A wire with two sharp bends

A hard-walled strip of width 1 has mitred corners. Its centre line comes from infinity, turns 150° left at A, runs 2.5, turns 75° right at B, and goes on for ever. Bound the eigenvalues λₙ of −∇² below the continuum's edge π².

Bounds are rounded outwards (lower ones down, upper ones up), and the sector's radius is rounded down. Gaps and binding energies come from the printed numbers.

A 30° sector of radius 3.863 fits into the outer corner at A, out to the inner corner. The first zero of J₆ is below 9.937, so λ₁ ≤ (9.937/3.863)² ≤ 6.618, which is already below the edge.

Let the two leads start 1/4 beyond the first and last inner corners. Cut each lead off. A hard wall at the cut raises the levels. A Robin wall with the coefficient κ = √(t − ε), where t is that lead's threshold, can only lower any level that lies below the energy ε. With ε at the edge, finite elements (Lehmann–Goerisch from below, Ritz from above) bracket the count:

lead kept, in widths | Robin levels ≥ | hard levels ≤ | count | time
0 | 5.621, 9.374, 10.61 | 6.010, 10.66 | 1 to 2 | 0.2 s
1/2 | 5.779, 9.501, 10.36 | 5.838, 10.12 | 1 to 2 | 0.2 s
3/2 | 5.803, 9.596, 10.12 | 5.813, 9.788, 10.76 | 2 | 0.3 s

Putting ε at each level gives the lower bounds below, and trial tails that decay at the rate κ give the upper ones. Binding is the edge minus the upper bound.

n | κ | lower | upper | binding/edge | gap/binding
1 | 2.014 | 5.8062 | 5.8104 | 41.1% | 0.10%
2 | 0.4478 | 9.6644 | 9.6682 | 2.04% | 1.9%

So exactly two levels lie below the edge. By the same method, a lone bend has its lowest level in [9.5159, 9.5166] at 75° and [5.8233, 5.8309] at 150°. So by the upper bounds λ₁ binds 1.01 times as strongly as the sharpest bend alone. The table gives the trial probabilities (uncertified).

n | AB | both ends
1 | 50.1% | 49.9%
2 | 31.9% | 68.1%